Is there a bond in the 7iδ state of BeHe⁵⁺?

An electron in ℝ³ has H = −½Δ − 4/r_A − 2/r_B in atomic units, with A and B fixed R apart. In ξ = (r_A+r_B)/R and η = (r_B−r_A)/R, the level that becomes 7i in the united atom, 7iδ, has axial angular momentum m = 2, no node in ξ and 4 nodes in η. With its energy E(R), does W = E + 8/R have a well, or dip under its limit at infinite R?

Bounds are rounded outwards (lower ones down, upper ones up), with distances after "good to" rounded up. The percentage and the limit on t come from the printed numbers, and are rounded down.

3dδ, 4fδ, 5gδ, 6hδ and 7iδ never cross, so at large R they end at −8/9 (n = 3 on A), −1/2 (n = 4 on A), −8/25 (n = 5 on A), −2/9 (n = 3 on B) and −2/9 (n = 6 on A) (in a tie B's state is lower, as it feels the larger neighbour), 7iδ with parabolic numbers n₁ = 0, n₂ = 3. There W ≈ −2/9 + 6/R − 27/(2R²) − 171/(4R³) (uncertified), which repels at long range through the charges 2 and 3 of the fragments.

With E = −2p²/R², 2r_Ar_B(H−E) is the sum of X = −∂(ξ²−1)∂ + 4/(ξ²−1) + p²(ξ²−1) − 6Rξ on ξ > 1 and Y = −∂(1−η²)∂ + 4/(1−η²) + p²(1−η²) − 2Rη on |η| < 1. X's lowest eigenvalue α and Y's fifth β grow with p and cancel at the level, so 7iδ lies above a trial energy exactly when α + β > 0 there. On Laguerre and Legendre series, X and Y are diagonal plus a sum of squares. Dropping the squares beyond a cut gives exact floors under α and β, and zeroing the coefficients beyond it gives ceilings. At R = 19, cuts at N Laguerre and L Legendre terms give:
N | L | W ≥ | W ≤ | above −2/9?
2 | 6 | −0.180 | 0.084 | yes
2 | 8 | −0.020 | 0.057 | yes
2 | 10 | 0.026 | 0.048 | yes
3 | 12 | 0.045 | 0.046 | yes

By the virial theorem the product RE falls as R grows, with slope −⟨−½Δ⟩. So a floor under E at R keeps W ≥ −2/9 inwards as far as (RE + 8)/(−2/9). From R = 120:
E(120) ≥ −0.24, so RW ≥ 120×(−0.24) + 8 = −20.8, good to 94.
E(94) ≥ −0.246, so RW ≥ 94×(−0.246) + 8 = −15.124, good to 69.
E(69) ≥ −0.255, so RW ≥ 69×(−0.255) + 8 = −9.595, good to 44.
E(44) ≥ −0.276, so RW ≥ 44×(−0.276) + 8 = −4.144, good to 19.
E(19) ≥ −0.376, so RW ≥ 19×(−0.376) + 8 = 0.856, which isn't negative.
These 5 steps (0.1 s) prove W ≥ −2/9 for all R ≤ 120. They exclude neither a well above −2/9 nor one beyond 120. The 6/R alone would allow steps of 6/(2/9) ≈ 27; the first is 26, and the shortest but the last 25.

At R = 19, E ≤ −0.3752 lies at least 0.152 under −2/9, which is at least 36.1% of the repulsion 8/19. Multiplying both charges by t and dividing R by t multiplies E by t² and the repulsion by t³, so 7iδ would dip under its limit for t < 0.361.